Slowest relaxation of a stirred mixture of 4 species

N particles react by
2A ⇌ A + B, k = 2 forward, 4 back
2A ⇌ 2B, k = 3 forward, 12 back
A + C ⇌ B + C, k = 3 forward, 6 back
A + D ⇌ B + D, k = 2 forward, 4 back
B + D ⇌ 2C, k = 2 forward, 6 back
at rates k·nn′/N, or k·n(n − 1)/N for like reactants. Bound the master equation's least nonzero decay rate Δ, over all compositions, as N → ∞.

All bounds are rounded outwards (lower ones down, upper ones up). The percentage width comes from the printed bounds.

Write dp/dt = −Hp/N. Detailed balance holds at A:B:C:D = 2:1:1:3, so H is similar to a sum of positive terms hᵢⱼ, one for each pair of particles. It conserves n(C) + 2n(D). Two particles: H = [[10,−4,−24], [−4,4,0], [−6,0,24]] on AA,AB,BB; H = [[3,−6], [−3,6]] on AC,BC; H = [[2,−4,0], [−2,6,−12], [0,−2,12]] on AD,BD,CC; and H = 0 on any other pair. So a pair term has norm at most 31.042.

Upper bounds. The fractions obey a′ = −8a² + 4ab − 3ac − 2ad + 24b² + 6bc + 4bd, b′ = 8a² − 4ab + 3ac + 2ad − 24b² − 6bc − 6bd + 6c², c′ = 4bd − 12c², d′ = −2bd + 6c². Near an equilibrium, linear observables are eigenfunctions up to an error of order 1/√N, so each nonzero eigenvalue x of the linearized dynamics is at least Δ. Among the species present, its matrix is minus the Jacobian. For absent species it is instead minus the rate matrix of one such particle in that background, which counts as lost when a reaction leaves two of them. A search for equilibria with low x gave these examples. By composition A:B:C:D,
0:0:0:1 has [[2,−4,0,0], [−2,6,0,0], [0,0,0,0], [0,0,0,0]], x²(x² − 8x + 4) = 0, so Δ ≤ 4 − 2√3 ≤ 0.535899.
2:1:0:0 has [[28,−56,0,0], [−28,56,0,0], [0,0,0,0], [0,0,0,2]]/3, x²(3x − 2)(x − 28) = 0, so Δ ≤ 2/3.
2:1:6:108 has [[262,−524,0,0], [−262,740,−72,2], [0,−432,144,−4], [0,216,−72,2]]/117, x²(4563x² − 44772x + 57116) = 0, so Δ ≤ 1.508.
2:1:1:3 has [[37,−74,0,0], [−37,80,−12,2], [0,−12,24,−4], [0,6,−12,2]]/7, x²(7x² − 143x + 444) = 0, so Δ ≤ 3.819.
2:1:2:12 has [[58,−116,0,0], [−58,140,−24,2], [0,−48,48,−4], [0,24,−24,2]]/17, x²(289x² − 4216x + 10092) = 0, so Δ ≤ 3.019.

Lower bounds. H² sums products of pair terms that coincide (≥ 0), share one particle (T) or are disjoint (R ≥ 0). If T + tR ≥ κH for n particles and some fixed t, averaging over the n-subsets of N particles gives T + tR(n − 3)/(N − 3) ≥ κH(N − 2)/(n − 2). For large N the left side is at most H², so Δ ≥ κ/(n − 2). For n = 3, κ is the least generalized eigenvalue away from the zero mode. On the classes of connected states on which H acts:
AAA,AAB,ABB,BBB: H = [[30,−8,−24,0], [−12,18,−8,−72], [−18,−4,32,0], [0,−6,0,72]], T = [[648,−176,−608,576], [−264,560,−96,−4032], [−456,−48,704,0], [72,−336,0,3456]], 11κ³ − 944κ² + 23312κ − 170496 = 0, κ = 13.70
AAC,ABC,BBC: H = [[16,−10,−24], [−10,13,−12], [−6,−3,36]], T = [[186,−108,−312], [−108,192,−336], [−78,−84,648]], 6κ² − 185κ + 1336 = 0, κ = 11.54
AAD,ABD,ACC,BBD,BCC: H = [[14,−8,0,−24,0], [−8,12,−12,−8,0], [0,−2,18,0,−12], [−6,−2,0,36,−12], [0,0,−6,−4,24]], T = [[120,−72,48,−320,288], [−72,136,−144,−224,192], [8,−24,198,64,−396], [−80,−56,96,648,−504], [24,16,−198,−168,420]], 51κ⁴ − 2306κ³ + 30384κ² − 92516κ − 312800 = 0, κ = −1.946
ACD,BCD,CCC: H = [[5,−10,0], [−5,12,−36], [0,−2,36]], T = [[36,−84,216], [−42,144,−1080], [6,−60,864]], 5κ² − 156κ + 828 = 0, κ = (78 − 18√6)/5
ADD,BDD,CCD: H = [[4,−8,0], [−4,12,−12], [0,−4,12]], T = [[24,−64,48], [−32,88,−72], [8,−24,24]], κ² − 8κ + 4 = 0, κ = 4 − 2√3
That proves nothing.
For n = 4, t = 1, κ is the least generalized eigenvalue away from the zero mode. On the worst classes of connected states on which H acts:
AAAD,AABD,AACC,ABBD,ABCC,BBBD,BBCC: H = [[36,−12,0,−24,0,0,0], [−18,28,−12,−16,0,−72,0], [0,−2,34,0,−16,0,−24], [−18,−8,0,46,−12,−12,0], [0,0,−16,−4,34,0,−24], [0,−6,0,−2,0,90,−12], [0,0,−6,0,−6,−6,60]], T + R = [[1128,−432,96,−960,288,1152,0], [−648,1168,−528,−528,336,−5856,1152], [24,−88,1044,96,−780,288,−1056], [−720,−264,288,1816,−744,−1248,384], [72,56,−780,−248,1242,192,−1752], [144,−488,144,−208,96,6264,−1584], [0,48,−264,32,−438,−792,2856]], κ = −0.5819
AACD,ABCD,ACCC,BBCD,BCCC: H = [[20,−14,0,−24,0], [−14,21,−36,−20,0], [0,−2,45,0,−18], [−6,−5,0,48,−36], [0,0,−9,−4,54]], T + R = [[402,−312,360,−536,864], [−312,616,−1728,−968,1224], [20,−96,1674,112,−1620], [−134,−242,504,1728,−3024], [24,34,−810,−336,2556]], κ = 15.83
AADD,ABDD,ACCD,BBDD,BCCD,CCCC: H = [[18,−12,0,−24,0,0], [−12,20,−12,−16,0,0], [0,−4,20,0,−16,0], [−6,−4,0,48,−12,0], [0,0,−8,−8,30,−72], [0,0,0,0,−2,72]], T + R = [[304,−240,96,−576,288,0], [−240,464,−264,−768,336,0], [32,−88,342,192,−660,864], [−144,−192,144,1616,−720,864], [48,56,−330,−480,924,−6048], [0,0,12,16,−168,4320]], κ = −0.7764
ACDD,BCDD,CCCD: H = [[7,−14,0], [−7,18,−36], [0,−4,36]], T + R = [[96,−232,360], [−116,376,−1296], [20,−144,936]], (7κ − 82)(κ − 28) = 0, κ = 82/7
ADDD,BDDD,CCDD: H = [[6,−12,0], [−6,18,−12], [0,−6,12]], T + R = [[72,−192,96], [−96,264,−144], [24,−72,48]], κ² − 16κ + 16 = 0, κ = 8 − 4√3
That proves nothing.

Lower bounds on Δ as n grows. Knabe's version uses only the n-particle gap ε and the pair term's norm, and the other columns are κ/(n − 2):
n | largest matrix | gap ε of H ≥ | Knabe (ε − 31.042)/(n − 2) | t = 0 | t = 1 | t = 100 | seconds
3 | 5 | 8 | none | fails (≈ −1.9) | fails (≈ −1.9) | fails (≈ −1.9) | 0.02
4 | 7 | 9.514 | none | fails (≈ −0.61) | fails (≈ −0.39) | fails (≈ −0.21) | 0.03
5 | 9 | 10.51 | none | fails (≈ −0.14) | 0.100 | 0.165 | 0.06
7 | 15 | 12 | none | 0.197 | 0.356 | 0.412 | 0.1
10 | 26 | 13.85 | none | 0.373 | 0.482 | 0.5305 | 0.2
15 | 51 | 16.7 | none | 0.480 | 0.535898 | 0.535898 | 0.4
25 | 126 | 22.17 | none | 0.535898 | 0.535898 | 0.535898 | 1

So 0.535898 ≤ Δ ≤ 0.535899, a width of under 0.001% of the upper bound. A worst state (uncertified) at n = 25, t = 100 has mean composition 2:<1:3:95%, against 0:0:0:100% for the best equilibrium above.